The total spin of the ground state of a Heisenberg magnet on a graph of five sites and seven bonds

Site i has spin sᵢ and spin vector Sᵢ (ħ = 1). How large can the total spin of a ground state be, and how much does a larger spin cost?
  (a) H = S₁·S₂ + S₁·S₃ + S₁·S₄ + S₂·S₅ + S₃·S₄ + S₃·S₅ + S₄·S₅, with spin 1 on sites 1 and 5; 1/2 on sites 2, 3 and 4
  (b) H = S₁·S₂ + 2S₁·S₃ + 2S₁·S₄ + S₂·S₅ + S₃·S₄ + 2S₃·S₅ + 2S₄·S₅, with spin 3/2 on sites 1, 2 and 5; 1 on sites 3 and 4
  (c) H = 4S₁·S₂ + 4S₁·S₃ + 4S₁·S₄ + 4S₂·S₅ + S₃·S₄ + 4S₃·S₅ + 4S₄·S₅, with all spins 3/2

Bounds are rounded outwards (lower ones down, upper ones up). Percentages come from the rounded numbers as printed.

(a) First take the state with
  S₁ + S₅ (spin 2) and S₂ + S₃ + S₄ (spin 3/2) coupled to spin 1/2 up, with scalar product −9/2 and ⟨S₁ᶻ⟩ = ⟨S₅ᶻ⟩ = 1/2, ⟨S₂ᶻ⟩ = ⟨S₃ᶻ⟩ = ⟨S₄ᶻ⟩ = −1/6
In a group of sites at its largest spin p, Sᵢ acts as sᵢ/p times the group's spin, and an inner bond gives sᵢsⱼ. The moments follow from a rule: if spins p and q are coupled to total spin S with Sᶻ = S, the first has the mean z component [S(S+1) + p(p+1) − q(q+1)]/(2S + 2). This gives ⟨H⟩ = −3/4 − 3/4 − 3/4 − 3/4 + 1/4 − 3/4 − 3/4 = −17/4 = −4.25.

If the spins of two groups of sites add up to p ≥ q, the scalar product of their spin vectors is at least −q(p + 1). Over all pairs of a group with total spin S, Σ Sᵢ·Sⱼ = [S(S+1) − Σ sᵢ(sᵢ+1)]/2. Two groups of sites whose spins add up to p and q have, at total spin S, a scalar product of at least [S(S+1) − p(p+1) − q(q+1)]/2. When a block's field μ equals one of its allowed values of S, S(S+1)/2 − μS is least there. A multiplet of spin 3/2 or more has a member with Σᵢ Sᵢᶻ ≥ 3/2. On it, write H as the sum of the left sides in
  (1/3)[S₁·S₂ − (3/2)(S₁ + S₂)ᶻ] ≥ (1/3)[(15/4 − 2 − 3/4)/2 − 9/4] = −7/12
  (1/3)[S₂·S₅ − (3/2)(S₂ + S₅)ᶻ] ≥ (1/3)[(15/4 − 3/4 − 2)/2 − 9/4] = −7/12
  (1/6)S₂·(S₁ + S₅) ≥ −(1/6)·(1/2)·3 = −1/4
  (1/2)[(S₁ + S₅)·(S₂ + S₃ + S₄) − (3/2)(S₁ + S₂ + S₃ + S₄ + S₅)ᶻ] ≥ (1/2)[(15/4 − 6 − 15/4)/2 − 9/4] = −21/8
  (1/2)[S₁·S₃ + S₁·S₄ + S₃·S₄ − (S₁ + S₃ + S₄)ᶻ] ≥ (1/2)[(2 − 2 − 2·(3/4))/2 − 1] = −7/8
  (1/2)[S₃·S₄ + S₃·S₅ + S₄·S₅ − (S₃ + S₄ + S₅)ᶻ] ≥ (1/2)[(2 − 2·(3/4) − 2)/2 − 1] = −7/8
  (7/4)Σᵢ Sᵢᶻ ≥ 21/8
The shared terms add up: 1/3 + 1/6 + 1/2 = 1 for S₁·S₂, S₂·S₅; −(1/3)·(3/2) − (1/2)·(3/2) − 1/2 + 7/4 = 0 for S₁ᶻ, S₅ᶻ; −(1/3)·(3/2) − (1/3)·(3/2) − (1/2)·(3/2) + 7/4 = 0 for S₂ᶻ; 1/2 + 1/2 = 1 for S₁·S₃, S₁·S₄, S₃·S₅, S₄·S₅, S₃·S₄; −(1/2)·(3/2) − 1/2 − 1/2 + 7/4 = 0 for S₃ᶻ, S₄ᶻ. So its energy is at least −19/6 ≥ −3.1667.

Every ground state therefore has spin 1/2, and reaching spin 3/2 costs at least −19/6 + 17/4 = 13/12 ≥ 1.0833. Numerically (uncertified) the two energies are −4.250 and −2.750, so that is 72% of the true cost.

(b) First take the state with
  S₂ + S₃ + S₄ (spin 7/2) and S₁ + S₅ (spin 3) coupled to spin 1/2 up, with scalar product −27/2 and ⟨S₁ᶻ⟩ = ⟨S₅ᶻ⟩ = −1/2, ⟨S₂ᶻ⟩ = 9/14, ⟨S₃ᶻ⟩ = ⟨S₄ᶻ⟩ = 3/7
This gives ⟨H⟩ = −81/28 + 2·(−27/14) + 2·(−27/14) − 81/28 + 1 + 2·(−27/14) + 2·(−27/14) = −283/14 ≤ −20.2142.

A multiplet of spin 3/2 or more has a member with Σᵢ Sᵢᶻ ≥ 3/2. On it, write H as the sum of the left sides in
  (1/2)(S₁ + S₅)·(S₃ + S₄) ≥ −(1/2)·2·4 = −4
  (S₁ + S₅)·(S₂ + S₃ + S₄) − (3/2)(S₁ + S₂ + S₃ + S₄ + S₅)ᶻ ≥ (15/4 − 12 − 63/4)/2 − 9/4 = −57/4
  (1/2)[S₁·S₃ + S₁·S₄ + S₃·S₄] ≥ (1/2)(3/4 − 15/4 − 2·2)/2 = −7/4
  (1/2)[S₃·S₄ + S₃·S₅ + S₄·S₅] ≥ (1/2)(3/4 − 2·2 − 15/4)/2 = −7/4
  (3/2)Σᵢ Sᵢᶻ ≥ 9/4
Here 1/2 + 1 + 1/2 = 2 for S₁·S₃, S₁·S₄, S₃·S₅, S₄·S₅; −1·(3/2) + 3/2 = 0 for S₁ᶻ, S₅ᶻ, S₂ᶻ, S₃ᶻ, S₄ᶻ; 1/2 + 1/2 = 1 for S₃·S₄. So its energy is at least −39/2 = −19.5.

Every ground state therefore has spin 1/2, and reaching spin 3/2 costs at least −39/2 + 283/14 = 5/7 ≥ 0.7142. Numerically the two energies are −20.312 and −18.226, so that is 34% of the true cost.

(c) First take the state with
  S₁ + S₅ (spin 3) and S₂ + S₃ + S₄ (spin 9/2) coupled to spin 3/2 up, with scalar product −33/2 and ⟨S₁ᶻ⟩ = ⟨S₅ᶻ⟩ = −9/10, ⟨S₂ᶻ⟩ = ⟨S₃ᶻ⟩ = ⟨S₄ᶻ⟩ = 11/10
This gives ⟨H⟩ = 4·(−11/4) + 4·(−11/4) + 4·(−11/4) + 4·(−11/4) + 9/4 + 4·(−11/4) + 4·(−11/4) = −255/4 = −63.75.

A multiplet of spin 5/2 or more has a member with Σᵢ Sᵢᶻ ≥ 5/2. On it, write H as the sum of the left sides in
  (1/4)[S₁·S₂ − (S₁ + S₂)ᶻ] ≥ (1/4)[(2 − 2·(15/4))/2 − 1] = −15/16
  (1/4)[S₁·S₂ − 2(S₁ + S₂)ᶻ] ≥ (1/4)[(6 − 2·(15/4))/2 − 4] = −19/16
  (1/4)[S₂·S₅ − (S₂ + S₅)ᶻ] ≥ −15/16
  (1/4)[S₂·S₅ − 2(S₂ + S₅)ᶻ] ≥ −19/16
  (7/2)[(S₁ + S₅)·(S₂ + S₃ + S₄) − (5/2)(S₁ + S₂ + S₃ + S₄ + S₅)ᶻ] ≥ (7/2)[(35/4 − 12 − 99/4)/2 − 25/4] = −567/8
  (1/2)[S₁·S₃ + S₁·S₄ + S₃·S₄ − (3/2)(S₁ + S₃ + S₄)ᶻ] ≥ (1/2)[(15/4 − 3·(15/4))/2 − 9/4] = −3
  (1/2)[S₃·S₄ + S₃·S₅ + S₄·S₅ − (3/2)(S₃ + S₄ + S₅)ᶻ] ≥ −3
  (41/4)Σᵢ Sᵢᶻ ≥ 205/8
Here 1/4 + 1/4 + 7/2 = 4 for S₁·S₂, S₂·S₅; −1/4 − (1/4)·2 − (7/2)·(5/2) − (1/2)·(3/2) + 41/4 = 0 for S₁ᶻ, S₅ᶻ; −1/4 − (1/4)·2 − 1/4 − (1/4)·2 − (7/2)·(5/2) + 41/4 = 0 for S₂ᶻ; 7/2 + 1/2 = 4 for S₁·S₃, S₁·S₄, S₃·S₅, S₄·S₅; −(7/2)·(5/2) − (1/2)·(3/2) − (1/2)·(3/2) + 41/4 = 0 for S₃ᶻ, S₄ᶻ; 1/2 + 1/2 = 1 for S₃·S₄. So its energy is at least −111/2 = −55.5.

Every ground state therefore has spin at most 3/2, and reaching spin 5/2 costs at least −111/2 + 255/4 = 33/4 = 8.25. Numerically the two energies are −63.750 and −53.750, so that is 83% of the true cost.